The ground-state spin of spins 5/2 on a strip of 8 edge-sharing triangles

All 10 sites have spin s = 5/2. H = Σ J Sᵢ·Sⱼ over 17 bonds:
J = 2 on 1–3, 2–4, 3–5, 4–6, 5–7, 6–8, 7–9, 8–10
J = 1 on 1–2, 2–3, 3–4, 4–5, 5–6, 6–7, 7–8, 8–9, 9–10
Without diagonalizing, which total spin from 0 to 25 has the least energy E(S)? M is the total Sᶻ.

Bounds are rounded outwards (lower ones down, upper ones up). Differences and the percentage come from the printed bounds.

Lieb–Mattis fails on the loop 1–2–3–1, with its 3 antiferromagnetic bonds. A best collinear state turns 2, 3, 6, 7, 10 down and frustrates 2–3, 4–5, 6–7, 8–9, for an energy −156.25 + 2×25 = −106.25 and |M| = 0.

S(A) sums the spins on the sites A, and a ⊗ b → c gives the sizes of two spins and of their sum. In a coupled state Sᵢ acts as gᵢS(A) (projection theorem), with g = 1 at first. Joining A to B adds the energy K times the product S(A)·S(B), where K = Σ J gᵢgⱼ over the bonds between them:
  Align S(1,4) to 5: g = 1/2.
  Align S(3,6) to 5: g = 1/2.
  Align S(5,8) to 5: g = 1/2.
  Align S(7,10) to 5: g = 1/2.
  S(7,10) with S₉, 5 ⊗ 5/2 → 5/2: product (8.75 − 30 − 8.75)/2 = −15, K = 2×(1/2) + 1×(1/2) = 1.5, energy −22.5; g scales by (30 − 15)/8.75 = 12/7 and −5/7.
  S(5,8) with S(7,9,10), 5 ⊗ 5/2 → 5/2: product (8.75 − 30 − 8.75)/2 = −15, K = 2×2×(1/2)×(6/7) + 1×(1/2)×(6/7) + 1×(−5/7)×(1/2) = 25/14, energy −375/14; g scales by (30 − 15)/8.75 = 12/7 and −5/7.
  S(3,6) with S(5,7,8,9,10), 5 ⊗ 5/2 → 5/2: product (8.75 − 30 − 8.75)/2 = −15, K = 2×2×(1/2)×(6/7) + 1×(1/2)×(6/7) + 1×(−30/49)×(1/2) = 90/49, energy −1350/49; g scales by (30 − 15)/8.75 = 12/7 and −5/7.
  S₂ with S(3,5…10), 5/2 ⊗ 5/2 → 5: product (30 − 8.75 − 8.75)/2 = 6.25, K = 1×(6/7) = 6/7, energy 75/14; g scales by 1/2 and 1/2.
  S(1,4) with S(2,3,5…10), 5 ⊗ 5 → 0: product (0 − 30 − 30)/2 = −30, K = 1×(1/2)×(1/2) + 2×2×(3/7)×(1/2) + 2×(1/2)×(1/2) + 1×(3/7)×(1/2) + 1×(−15/49)×(1/2) = 327/196, energy −4905/98.
So min E ≤ −22.5 − 375/14 − 1350/49 + 75/14 − 4905/98 = −5955/49, with S = 0. A matrix-product state certifies E(0) ≤ −126.04. Any sector with a lower bound above that is out.

Split H − 8M into solvable pieces, whose minima add up to a lower bound. M′ is a piece's own M:
  0.5 S₁·S₂ − 2M′ is least at 5/2 ⊗ 5/2 → 3: 0.5×(−2.75) − 2×3 = −7.375; likewise S₉·S₁₀
  0.65 S₁·S₃ − 1.3M′ is least at 5/2 ⊗ 5/2 → 1: 0.65×(−7.75) − 1.3×1 = −6.3375; likewise S₈·S₁₀
  1.5 S₂·S₄ − 3M′ is least at 5/2 ⊗ 5/2 → 1: 1.5×(−7.75) − 3×1 = −14.625; likewise S₇·S₉
  0.85 S₄·S₆ − 1.7M′ is least at 5/2 ⊗ 5/2 → 1: 0.85×(−7.75) − 1.7×1 = −8.2875; likewise S₅·S₇
  0.85 S₃·S(1,5) − 2.95M′ is least at 5/2 ⊗ 5 → 5/2: 0.85×(−15) − 2.95×(5/2) = −20.125; likewise S₈·S(6,10)
  0.65 S₅·S(3,7) is least at 5/2 ⊗ 5 → 5/2: 0.65×(−15) = −9.75; likewise S₆·S(4,8)
  0.25 S(1,2,3)² − 1.75M′ is least at spin 5/2: 0.25×8.75 − 1.75×(5/2) = −2.1875; likewise S(8,9,10)²
  0.25 S(2,3,4)² − 1.25M′ is least at spin 3/2: 0.25×3.75 − 1.25×(3/2) = −0.9375; likewise S(7,8,9)²
  0.25 S(3,4,5)² − 0.75M′ is least at spin 1/2: 0.25×0.75 − 0.75×(1/2) = −0.1875; likewise S(6,7,8)²
  0.25 S(4,5,6)² − 1.3M′ is least at spin 5/2: 0.25×8.75 − 1.3×(5/2) = −1.0625; likewise S(5,6,7)²
Bonds in several pieces get their full J: 2×0.5 = 1 on 1–2, 2–3, 3–4, 4–5, 5–6; 0.85 + 0.65 + 0.5 = 2 on 1–3, 3–5, 4–6; 1.5 + 0.5 = 2 on 2–4 (and bonds equivalent by symmetry). The pieces' fields total 2.95 + 2 + 1.75 + 1.3 = 8 on 1, 10; 3 + 2 + 1.75 + 1.25 = 8 on 2, 9; 2.95 + 1.75 + 1.3 + 1.25 + 0.75 = 8 on 3, 8; 3 + 1.7 + 1.3 + 1.25 + 0.75 = 8 on 4, 7; 2.95 + 1.7 + 2×1.3 + 0.75 = 8 on 5, 6. Subtract the squares' s(s+1) terms, 52.5. The sum is −2×7.375 − 2×6.3375 − 2×14.625 − 2×8.2875 − 2×20.125 − 2×9.75 − 2×2.1875 − 2×0.9375 − 2×0.1875 − 2×1.0625 − 52.5 = −194.25, so at M = S, E(S) ≥ −194.25 + 8S. That reaches −126.04 at S ≈ 8.53, and excludes S ≥ 9.

A moment bound minimizes ⟨H⟩ requiring only ⟨O†O⟩ ≥ 0 for spin polynomials O of a given degree (at degree 3, scalars and vectors on connected sites), and that S² acts as S(S+1) in the moments used. Optimality adds two facts about a sector's lowest state: ⟨[H, Sᵢ·Sⱼ×Sₖ]⟩ = 0, and ⟨[O, [H, O]]⟩ ≥ 0 for O = Σ c Sᵢ·Sⱼ. Certified bounds on E(S) (costs are for S = 0), with a dash where one wasn't run:
S | multiplets | degree 1 (25 moments, <0.1 s) ≥ | degree 2 (560, 0.5 s) ≥ | + optimality (560, 0.9 s) ≥ | + degree 3 (2793, 11 s) ≥ | trial ≤
0 | 70,146 | −148.86 | −126.67 | −126.52 | −126.10 | −126.04
1 | 204,050 | −149.30 | −126.49 | −126.33 | −125.82 | −125.67
2 | 319,725 | −148.73 | −125.68 | – | – | –
3 | 407,925 | −147.35 | −124.17 | – | – | –
4 | 463,155 | −145.16 | −121.92 | – | – | –
5 | 484,155 | −142.12 | −118.85 | – | – | –
6 | 473,670 | −138.19 | −114.67 | – | – | –
7 | 437,590 | −133.33 | −109.36 | – | – | –
8 | 383,670 | −127.49 | −103.01 | – | – | –
The spins not listed are already excluded.

Degree 1 removes none; degree 2 removes S = 2 to 8; optimality removes none; degree 3 removes S = 1. E(0) is enclosed to 0.06 (0.048% of 126.04). So the ground state has S = 0, as the collinear state suggests. The lowest level of another spin lies between −125.82 + 126.04 = 0.22 and −125.67 + 126.1 = 0.43 higher.

Uncertified, symmetrized ⟨Sᵢ·Sⱼ⟩ at S = 0 in the last relaxation (trial state in brackets), for one bond of each symmetry class: −6.72 (−6.72) on 1–2, −7.14 (−7.15) on 1–3, 4.82 (4.86) on 2–3, −7.72 (−7.72) on 2–4, −4.65 (−4.68) on 3–4, −7.12 (−7.12) on 3–5, 3.78 (3.83) on 4–5, −6.87 (−6.88) on 4–6, −5.10 (−5.13) on 5–6.